Spin conditions in density-matrix bounds: o-benzyne (C₆H₄), (8e, 8o)

The model geometry, chosen for the triplet, is planar C2v, with these bond lengths in Å: C1–C2 1.40; C1–C6, C2–C3 1.38; C3–C4, C5–C6 1.41; C4–C5 1.39; C3–H1, C6–H4 1.09; C4–H2, C5–H3 1.09. Angles: C5–C4–C3 120°, H2–C4–C3 120°, H1–C3–C4 121°. H is the Coulomb Hamiltonian of 8 electrons in the 8 natural orbitals of a CASSCF/def2-SVP solution, averaged equally over ³B₂ and ¹A₁, with 16 inner orbitals (9 a₁, 7 b₂) kept full. This finite model is defined by its integrals in double precision, and its lower bounds say nothing about the continuum.

Orbitals (C2v labels; main atomic weights):
1 (b₁): π(C–C); C4/C5 2p 43%, C3/C6 2p 33%
2 (a₂): π(C–C); C3/C6 2p 66%, C1/C2 2p 17%
3 (b₁): π(C1–C2, C4–C5); C1/C2 2p 57%, C4/C5 2p 41%
4 (a₁): in-plane π(C1–C2); C1/C2 2p 80%, C1/C2 2s 15%
5 (b₂): in-plane π*(C1–C2); C1/C2 2p 72%, C1/C2 2s 22%
6 (a₂): π*(C1–C2, C4–C5); C1/C2 2p 56%, C4/C5 2p 42%
7 (b₁): π*(C–C); C3/C6 2p 66%, C1/C2 2p 18%
8 (a₂): π*(C–C); C4/C5 2p 42%, C3/C6 2p 32%

The determinant Φ with occupations |22211000⟩ and unpaired spins up lies at −229.2140 hartree. E is H's lowest triplet eigenvalue, in millihartree (mEh) from there, and −E will be called the correlation energy. How much does each way of imposing the spin tighten the lower bound, and can the bounds order the triplet and the singlet of this H?

Energy bounds are rounded outwards (lower ones down, upper ones up). The gaps and percentages that follow come from the printed numbers.

⟨H⟩ is linear in the one- and two-electron density matrices (the moments), so its minimum under conditions that every state obeys is a lower bound, here certified in interval arithmetic. The minimizing moments are called the optimum. With annihilators a, occupations n = a†a and their total N, ⟨B†B⟩ ≥ 0 for any linear combination B of monomials aa (D), a†a† (Q) or a†a (G). For aaa (T1) or a†aa (T2), the three-electron terms cancel in ⟨B†B + BB†⟩ ≥ 0. T2′ is ⟨B†B + CC†⟩ ≥ 0, where C is of type a†aa and B adds single annihilators to it.

Full CI (596 ³B₂ functions) gives a state Ψ with the leading weights |22211000⟩ 0.852, |21111110⟩ 0.032, |22011200⟩ 0.022, |20211020⟩ 0.021, |12111101⟩ 0.013, |11211011⟩ 0.013 and occupations 1.955, 1.891, 1.877, 1.011, 0.989, 0.124, 0.111, 0.042. Ψ proves E ≤ −81.593 and is numerically exact, so a lower bound's gap to that is its own slack. The lowest singlet (¹A₁, led by |22220000⟩ 0.694, |22202000⟩ 0.160) is at most −113.800, the lowest quintet (⁵A₁, led by |22111100⟩ 0.567, |21211010⟩ 0.285) is at most 54.4 and the lowest septet (⁷B₂, led by |21111110⟩ 0.832, |12111101⟩ 0.078) is at most 231.7.

With only ⟨X(N − 8)⟩ = 0, for X = 1 or a†a, every spin is admitted, so the singlet caps the bound at −113.800. ⟨X(S_z − 1)⟩ = 0 admits every S ≥ 1. ⟨S²⟩ = 2 on spin-averaged moments admits mixtures, such as 2/3 singlet and 1/3 quintet (2/3×0 + 1/3×6 = 2). Those trial states give 2/3×(−113.800) + 1/3×54.4 ≈ −57.7, which is above E, so this mixture does no harm. One can also fix ⟨S²⟩ together with any S_z of the triplet. In the top component, S_z = 1, which is Ψ's and has 5 ↑ and 3 ↓ electrons, ⟨S₋S₊⟩ = 2 − 1×2 = 0, so ⟨XS₊⟩ = 0 as well.

Lower bounds on E, with gaps over the correlation energy (– was not run):
imposed | moments | DQG | DQG+T1 | DQG+T1+T2′ | seconds | ⟨S²⟩ at DQG
no spin | 334 | −138.9 (70%) | −124.1 (52%) | −115.7 (42%) | 0.3/0.8/3.8 | 0.13
S², averaged | 334 | −117.3 (44%) | −93.62 (15%) | −85.99 (5.4%) | 0.3/0.7/3.7 | 2.00
S_z = 1 alone | 840 | −97.11 (19%) | −87.33 (7.0%) | – | 1.4/2.4 | 2.02
S², S_z = 0 | 840 | −117.3 (44%) | −93.36 (14%) | – | 1.1/2.4 | 2.00
S², S_z = 1, S₊ | 840 | −96.68 (18%) | −87.13 (6.8%) | −82.390 (0.98%) | 1.2/2.2/13 | 2.00

The top component closes 58% of the averaged DQG gap. In a true triplet, the projection theorem gives that component's n↑, n↓ = n/2 ± 1/2 ⟨s·S⟩ for an orbital with occupation n and spin s. At the DQG optima (uncertified):
orbital | n↑, n↓ in Ψ | top component | averaged n | averaged ⟨s·S⟩ | implied n↑, n↓
1 | 0.979, 0.977 | 0.973, 0.971 | 1.930 | 0.016 | 0.973, 0.957
2 | 0.946, 0.945 | 0.942, 0.929 | 1.829 | 0.140 | 0.985, 0.845
3 | 0.950, 0.926 | 0.946, 0.904 | 1.810 | 0.126 | 0.968, 0.842
4 | 0.991, 0.019 | 0.987, 0.045 | 1.300 | 0.725 | 1.013, 0.288
5 | 0.980, 0.009 | 0.965, 0.014 | 0.724 | 0.755 | 0.740, −0.016
6 | 0.074, 0.050 | 0.089, 0.054 | 0.176 | 0.101 | 0.139, 0.038
7 | 0.057, 0.054 | 0.069, 0.058 | 0.166 | 0.127 | 0.147, 0.020
8 | 0.022, 0.020 | 0.029, 0.025 | 0.066 | 0.010 | 0.038, 0.028
No triplet has n₄↑ = 1.013 or n₅↓ = −0.016.

With S_z = 1 alone, the DQG optimum breaks ⟨XS₊⟩ = 0 for X = a†₅↓a₅↑.
term of XS₊ | Ψ | that optimum
a†₁↑a†₅↓a₅↑a₁↓ | 0.000 | −0.001
a†₂↑a†₅↓a₅↑a₂↓ | −0.002 | 0.000
a†₃↑a†₅↓a₅↑a₃↓ | 0.001 | 0.001
a†₄↑a†₅↓a₅↑a₄↓ | 0.002 | 0.007
n₅↓ − n₅↑n₅↓ | 0.002 | 0.012
a†₅↓a†₆↑a₆↓a₅↑ | 0.000 | −0.002
a†₅↓a†₇↑a₇↓a₅↑ | −0.002 | −0.003
a†₅↓a†₈↑a₈↓a₅↑ | 0.000 | −0.002
sum | 0.001 (0 before rounding) | 0.012

Even in the top component, the DQG optimum violates T1, for example on orbitals 2 [π(C–C)], 3 [π(C1–C2, C4–C5)], 6 [π*(C1–C2, C4–C5)] and 7, 8 [π*(C–C)]. Take B₁ = a₈↑a₇↑a₆↑ and B₂ = a₈↑a₃↑a₂↑ (braces are anticommutators).
rounded mean of | Ψ | DQG
{B₁†, B₁} = n₆↑n₇↑n₈↑ + (1−n₆↑)(1−n₇↑)(1−n₈↑) = 1 − n₆↑ − n₇↑ − n₈↑ + n₆↑n₇↑ + n₆↑n₈↑ + n₇↑n₈↑ | 0.861 | 0.874
{B₂†, B₂} = n₂↑n₃↑n₈↑ + (1−n₂↑)(1−n₃↑)(1−n₈↑) | 0.016 | −0.003
{B₁†, B₂} = [n₈↑ + (1−n₈↑)]a†₆↑a†₇↑a₃↑a₂↑ = a†₆↑a†₇↑a₃↑a₂↑ | 0.074 | 0.079
The last column's −0.003 for B₂ is already impossible, and the cross term makes it worse. For B = B₁ − 7B₂, ⟨B†B + BB†⟩ = 0.874 − 49×0.003 − 14×0.079 = −0.379, against 0.609 in Ψ. Alone, this 2×2 block gives E ≥ −96.56, closing 0.8% of the gap.

There too, the DQG optimum violates T2, for example on orbitals 2 [π(C–C)], 6 [π*(C1–C2, C4–C5)] and 8 [π*(C–C)]. For B = a†₆↓a₈↑a₂↑, {B†, B} = n₂↑(1−n₆↓)n₈↑ + (1−n₂↑)n₆↓(1−n₈↑) = n₆↓ − n₂↑n₆↓ + n₂↑n₈↑ − n₆↓n₈↑ has the mean 0.011 in Ψ, but −0.010 in that optimum. Alone, this inequality gives E ≥ −96.56, closing 0.8% of the gap.

With averaged moments, the DQG optimum violates T1, for example on orbitals 2 [π(C–C)], 4 [in-plane π(C1–C2)] and 7 [π*(C–C)]. Take B₁ = a₇↓a₄↑a₂↑ and B₂ = a₇↑a₄↓a₂↑.
rounded mean of | averaged Ψ | DQG
{B₁†, B₁} = n₂↑n₄↑n₇↓ + (1−n₂↑)(1−n₄↑)(1−n₇↓) = 1 − n₂↑ − n₄↑ − n₇↓ + n₂↑n₄↑ + n₂↑n₇↓ + n₄↑n₇↓ | 0.015 | 0.013
{B₂†, B₂} = n₂↑n₄↓n₇↑ + (1−n₂↑)(1−n₄↓)(1−n₇↑) | 0.023 | 0.002
{B₁†, B₂} = [n₂↑ + (1−n₂↑)]a†₄↑a†₇↓a₇↑a₄↓ = a†₄↑a†₇↓a₇↑a₄↓ | −0.002 | 0.025
In the last column the cross term's size exceeds the Cauchy–Schwarz limit √(0.013×0.002) = 0.005. For B = B₁ − B₂, ⟨B†B + BB†⟩ = 0.013 + 0.002 − 2×0.025 = −0.035, against 0.042 in the averaged Ψ.

The singlet is bounded with averaged moments and ⟨S²⟩ = 0. With the top component's bounds and the two trial energies, that encloses its height above the triplet.
conditions | singlet ≥ | at least | at most
DQG | −137.0 | −137.0 − (−81.593) = −55.407 | −113.800 − (−96.68) = −17.120
DQG+T1 | −123.10 | −123.10 − (−81.593) = −41.507 | −113.800 − (−87.13) = −26.670
DQG+T1+T2′ | −115.647 | −115.647 − (−81.593) = −34.054 | −113.800 − (−82.390) = −31.410
DQG proves that the singlet is the lower of the two in these orbitals, and the last rung pins the splitting to a width of 2.644, or 8.2% of the trial energies' difference.